Replacing the long-range repulsion in p-quinone methide by a short-range lower bound

The molecule is C₇H₆O, with the SMILES C=C1C=CC(=O)C=C1. Its eight heavy atoms, numbered in that order, have one π orbital each, and the eight bonds are 1–2–3–4–5–6, 7–8, 2–8 and 5–7. The Hamiltonian is H = −t Σ hᵢⱼ + Σ εᵢnᵢ + U Σ nᵢ↑nᵢ↓ + Σ Vᵢⱼ(nᵢ − 1)(nⱼ − 1), where hᵢⱼ = Σσ (c†ᵢσ cⱼσ + h.c.) hops along a bond. Here t = 2.4 eV and U = 11.26 eV. The site energy εᵢ is −4 eV on oxygen 6, and 0 elsewhere. The geometry is idealized as flat, with bonds of 1.4 Å, regular rings and radial bonds from the rings. The last sum has each pair of atoms once. At r Å apart, Vᵢⱼ is Ohno's form U/√(1 + (Ur/14.4)²) rounded to 0.01 eV, which at the shortest distances gives 7.59 eV at 1.40 Å, 5.25 eV at 2.425 Å and 4.68 eV at 2.80 Å.

E₀ is the lowest energy of this finite Pariser–Parr–Pople model with eight π electrons. How much of the repulsion can a short-range model keep, while staying below it as an operator?

Bounds are rounded outwards (lower ones down, upper ones up), and the uniform repulsion W is rounded down. Errors come from the printed numbers.

Up to one-body terms the repulsion is ½Σᵢⱼ Vᵢⱼnᵢnⱼ, with Vᵢᵢ = U. Its rows for inequivalent atoms are:
atom 1: 11.26, 7.59, 5.25, 3.67, 3.28, 2.51, 3.67, 5.25
atom 2: 7.59, 11.26, 7.59, 5.25, 4.68, 3.28, 5.25, 7.59
atom 3: 5.25, 7.59, 11.26, 7.59, 5.25, 3.67, 4.68, 5.25
atom 4: 3.67, 5.25, 7.59, 11.26, 7.59, 5.25, 5.25, 4.68
atom 5: 3.28, 4.68, 5.25, 7.59, 11.26, 7.59, 7.59, 5.25
atom 6: 2.51, 3.28, 3.67, 5.25, 7.59, 11.26, 5.25, 3.67

Put xᵢ = nᵢ − ρᵢ, with ρ = (0.93, 1, 0.97, 0.98, 0.75, 1.42, 0.98, 0.97) rounded from the symmetry-averaged density of H's numerical ground state, so that Σxᵢ = 0; all eigenvalues below are on such neutral vectors. If V − W is positive semidefinite on them, dropping ½x·(V − W)x can only lower the energy. This is Onsager's argument, and it leaves the repulsion W and a one-body potential. The simpler model's ground state, tried in the full H, also gives an upper bound. A uniform on-site W can be as large as V's least eigenvalue, 1.782 eV, whose charge pattern is (0.12, −0.47, 0.37, −0.37, 0.47, −0.12, −0.37, 0.37). With W = 1.78 eV, the dropped term's mean in H's numerical ground state is spread over V's eigenvectors as follows.

eigenvalue v | ⟨x²⟩ along it | ½(v − 1.78)⟨x²⟩
1.782 | 0.7355 | 0.001
2.597 | 0.5334 | 0.218
3.100 | 0.6302 | 0.416
4.125 | 0.4977 | 0.584
6.880 | 0.2376 | 0.606
8.920 | 0.1243 | 0.444
13.663 | 0.1381 | 0.821

A small semidefinite program then chooses, for each of two ranges, a W that is positive semidefinite on neutral vectors and makes that mean nearly least, and V − W ⪰ 0 is checked exactly after rounding. The table has one entry of each symmetry class where some W isn't 0.

atom or pair | V | W on-site | W up to one bond
1 | 11.26 | 5.79 | 4.34
2 | 11.26 | 0.19 | 1.47
3 | 11.26 | 2.51 | 6.00
4 | 11.26 | 2.51 | 6.00
5 | 11.26 | 0.18 | 1.39
6 | 11.26 | 5.87 | 4.38
1–2 | 7.59 | 0 | −0.41
2–3 | 7.59 | 0 | 0.64
3–4 | 7.59 | 0 | 2.91
4–5 | 7.59 | 0 | 0.62
5–6 | 7.59 | 0 | −0.46

Each interacting model's energy is certified by Cholesky factorization in every spin sector, in about 6.6 s. The best determinant found, which breaks spin symmetry with |n↑ − n↓| up to 0.58, gives −20.533 eV, which is 1.167 eV above the last row's upper bound. Errors are measured from that bound, as shares of this correlation energy.

W | largest eigenvalue of V − W | dropped term's mean in H's state | Σ⟨nᵢ↑nᵢ↓⟩ in the simpler model | E₀ ≥ | E₀ ≤ | lower bound's error
none (Hartree) | 13.66 | 5.666 | 2.04 | −28.602 | −19.972 | 591%
uniform on-site | 11.88 | 3.090 | 1.83 | −25.330 | −20.923 | 311%
on-site | 11.02 | 2.022 | 1.70 | −24.086 | −21.200 | 204%
up to one bond | 10.67 | 0.880 | 1.65 | −22.735 | −21.459 | 89%
all of V | 0.00 | 0.000 | 1.57 | −21.701 | −21.700 | –

Cutting V off in the fluctuations x, while keeping the one-body potential, isn't safe. Taking U alone or U and the bonds' Vᵢⱼ as W leaves least eigenvalues of −9.48 and −10.21 eV in V − W, and gives energies of about −13.952 and −26.574 eV, the first of which is above E₀.